Closed-form bounds for p-quaterphenyl in the Hubbard model

The molecule is C₂₄H₁₈, with the SMILES c1ccc(-c2ccc(-c3ccc(-c4ccccc4)cc3)cc2)cc1. Its 24 carbons, numbered in that order, have one π orbital each, and the 27 bonds are 1–2–…–18, 19–20, 21–22, 23–24, 1–24, 4–23, 5–22, 8–21, 9–20, 12–19 and 13–18. The Hamiltonian is H = −t Σ hᵢⱼ + U Σ nᵢ↑nᵢ↓, where hᵢⱼ = Σσ (c†ᵢσ cⱼσ + h.c.) hops along a bond. Here t = 1 and U = 1, so energies are in units of t.

We bracket E₀, the lowest energy of this finite lattice model with 24 π electrons, from the bond graph and its spectrum. Working figures are rounded, while bounds come from interval arithmetic.

Bounds are rounded outwards (lower ones down, upper ones up), and working figures to the nearest. Gaps and percentages come from the printed bounds, and a percentage after “at least” is rounded down.

The graph is bipartite, with the 12 atoms 1, 3, 5, 7, 9, 11, 13, 15, 17, 19, 21 and 23 on one sublattice and 12 on the other, so by Lieb's theorem the ground state has spin 0. Its adjacency matrix A has no zero eigenvalues, and the eigenvalues are ±x, where y = x² solves y¹² − 27y¹¹ + 315y¹⁰ − … + 256 = 0. So x = 2.3751, 2.2594, 2.0717, 1.8197, 1.5152, 1.1752, 1 (four times), 0.8284 and 0.5361. Dropping the repulsion gives E₀ ≥ −2Σx ≥ −33.162.

At half filling the repulsion equals 0.5Σ(nᵢ − 1)². Give each atom all of its repulsion and half of each hop. Its d neighbours act as one orbital with hopping √d/2, so that star's lowest energy is 0.25 − √(0.0625 + d). With 18 of degree 2 and six of degree 3, E₀ ≥ −18×1.1862 − 6×1.5000 = −30.3516.

Langer and Mattis's bound splits H − 6 by spin, into two copies of Tσ + 0.25Σsᵢ(nᵢσ − ½), where Tσ is one spin's hopping and sᵢ = 2nᵢ,−σ − 1 = ±1 is conserved. With s the diagonal matrix of those signs, each is at least −½tr√(A² + 0.0625 − 0.25(As + sA)). Changing sign on one sublattice reverses only the last term, so by concavity it can be dropped:
E₀ ≥ 6 − tr√(A² + 0.0625) ≈ 6 − 2(2.3882 + 2.2732 + 2.0867 + 1.8368 + 1.5357 + 1.2015 + 4×1.0308 + 0.8653 + 0.5915) = −27.8042, and the certified bound is E₀ ≥ −27.805.

Counting closed walks avoids the eigenvalues. From tr A² = 54, Jensen's inequality gives E₀ ≥ 6 − 24√(9/4 + 0.0625) ≥ −30.497. The graph has 27 bonds, 36 two-bond paths, 48 three-bond paths, six three-armed stars and four 6-cycles, so tr A⁴ = 2×27 + 4×36 = 198 and tr A⁶ = 2×27 + 12×36 + 6×48 + 12×6 + 12×4 = 894. The Gauss rule with these moments of y = x² has nodes at the roots of 51y² − 299y + 252, 1.0204 and 4.8423, with weights 16.2787 and 7.7213. It can only overestimate √(y + 0.0625), whose fourth derivative is negative, so E₀ ≥ −28.041, which recovers 91% of the 2.692 that Jensen lost.

From above, the free determinant has double occupancy 1/4 on each atom, so E₀ ≤ 6 − 2Σx ≤ −27.161.

The free determinant Φ can also be mixed with Σ(nᵢ↑ − ½)(nᵢ↓ − ½)Φ. Φ's bond orders pᵢⱼ = (sign A)ᵢⱼ are 0.660 (1–2), 0.677 (2–3), 0.617 (3–4), 0.375 (4–5), 0.610 (5–6), 0.690 (6–7), 0.609 (7–8) and 0.380 (8–9) up to symmetry. Before rounding, they have Σp⁴ = 4.365 over all pairs and Σp³ = 6.614 over bonds. By Wick's theorem the new state has norm² v = (24 + 2×4.365)/16 = 2.046, and lies (33.162 + 2×6.614)/(4v) = 5.668 above Φ. This two-state mixture has about −27.162 + 2.834 − √(2.834² + v), and gives E₀ ≤ −27.502.

With the two-state mixture, −27.805 ≤ E₀ ≤ −27.502, a gap of 1.1% of that state's binding energy from separate atoms. A matrix-product state of bond dimension 200 reaches −27.547, so at least 14% of that gap is on the upper side. Redoing the closed-form constructions at other U gives:

U | E₀ ≥ | ≤ free determinant | ≤ two-state mixture | gap to the best of these
0.25 | −31.703 | −31.661 | −31.684 | 0.060%
0.5 | −30.325 | −30.161 | −30.250 | 0.25%
2 | −23.611 | −21.161 | −22.354 | 5.6%
3 | −20.335 | −15.161 | −17.469 | 16%
4 | −17.747 | −9.161 | −12.711 | 40%